A one-dimensional cluster A₂B₂ with contact forces

The real line holds two bosons A of mass 9 and two bosons B of mass 5. H = Σpᵢ²/2mᵢ + Σgᵢⱼδ(xᵢ − xⱼ) over six pairs (ħ = 1), where g(AA) = −1, g(AB) = −1 and g(BB) = 0. Is A₂B₂ stable, and where is the bottom E of its spectrum?

Decimal bounds, including those on the margin of stability, are rounded outwards (lower ones down, upper ones up). Percentages come from the printed bounds.

A pair of reduced mass μ has the cusp exp(−κ|x|), with κ = −μg: κ(AA) = 1 × 9/2 = 9/2, κ(AB) = 1 × 45/14 = 45/14 and κ(BB) = 0 × 5/2 = 0. So A₂ is bound at −½ × 9/2 × 1 = −9/4 and AB is bound at −½ × 45/14 × 1 = −45/28.

Hall–Post: the internal kinetic energy is the sum of the pairs' relative ones with weights (mᵢ + mⱼ)/28, and each weight divides that pair's energy. That gives E ≥ −(9/4)/(9/14) − 4 × (45/28)/(1/2) = −229/14 ≥ −16.3572.

Barta: E is at least the least Hψ/ψ of any positive ψ. The product ψ of the six cusps cancels every δ, and decays in each gap at the rate a = Σκ of the pairs spanning it. With vᵢ = −∂ᵢ ln ψ/mᵢ, the four orderings up to reflection have
ordering | a | v | Hψ/ψ = −Σ½mv² | probability
AABB | 153/14, 90/7, 45/7 | −17/14, −3/14, 9/7, 9/7 | −2601/392 − 81/392 − 405/98 − 405/98 = −423/28 | 289/1018
ABAB | 153/14, 153/14, 45/7 | −17/14, 0, 1/2, 9/7 | −2601/392 − 9/8 − 405/98 = −333/28 | 170/509
ABBA | 153/14, 153/14, 153/14 | −17/14, 0, 0, 17/14 | −2601/392 − 2601/392 = −2601/196 | 50/509
BAAB | 45/7, 153/14, 45/7 | −9/7, −1/2, 1/2, 9/7 | −405/98 − 9/8 − 9/8 − 405/98 = −2061/196 | 289/1018
The least value, in AABB, proves E ≥ −423/28 ≥ −15.1072. The probabilities go as 1/Πa, halved for ABBA and BAAB with no separate mirror image, and averaging gives E ≤ −25551/2036 ≤ −12.5496.

The v need not be a gradient. Squaring ∂ᵢ + mᵢvᵢ proves E ≥ −max Σ½mv² whenever the separation speeds of two neighbours, before and after their exchange, add up to at least −2g: 2 for AA, 2 for AB and 0 for BB. The optimum rounds to this, with v reversed and negated in mirror images.
ordering | v | Σ½mv²
AABB | −1.14, −0.14, 1.16, 1.16 | 12.6644
ABAB | −1.21, −0.15, 0.55, 1.36 | 12.62995
ABBA | −1.19, 0, 0, 1.19 | 12.7449
BAAB | −1.44, −0.5, 0.5, 1.44 | 12.618
In AABB, for instance, AA has 2 × 1 = 2, AB has 1.3 + 0.7 = 2 with ABAB and BB has 2 × 0 = 0. Hence E ≥ −12.7449.

For an upper bound, let the rate in a gap depend freely on the two groups that it separates: a = 10.8 for A–AB₂, 6.7 for B–A₂B, 12.3 for A₂–B₂ and 11.3 for AB–AB.
ordering | probability | v | Σ½mv² | contacts Σga
AABB | 0.3027 | −1.2, −1/6, 1.12, 1.34 | 14.23 | −10.8 − 12.3 = −23.1
ABAB | 0.3295 | −1.2, −0.1, 23/45, 1.34 | 12.17 | −10.8 − 11.3 − 6.7 = −28.8
ABBA | 0.1022 | −1.2, −0.1, 0.1, 1.2 | 13.01 | −10.8 − 10.8 = −21.6
BAAB | 0.2656 | −1.34, −23/45, 23/45, 1.34 | 11.33 | −6.7 − 11.3 − 6.7 = −24.7
The unrounded entries give E ≤ −12.5937, and sums of 3, 8 and 24 such functions, with identical particles told apart and then symmetrized, give −12.6056, −12.6150 and −12.6177 (0.89 s).

Against E ≤ −12.6177, relative gaps are 30% for Hall–Post, 20% for Barta and 0.26% for the unrounded v, whose bound is −12.6501 (8 ms). Uncertified, the optimum's multipliers (and the trial state) give probability 0.324 (0.331) to ABAB, 0.328 (0.313) to AABB and 0.245 (0.256) to BAAB, the trial state's three likeliest orderings, while ⟨δ⟩ is 6.24 (6.25) for AA, 4.76 (4.75) for AB and 3.00 (3.10) for BB.

The same bound on the fragments gives thresholds of at least −7.2675 for B + A₂B, at least −3.3239 for A + AB₂, −45/14 for AB + AB and −9/4 for A₂ + B₂. So A₂B₂ is stable, by at least 5.3502, or about 42% of |E|.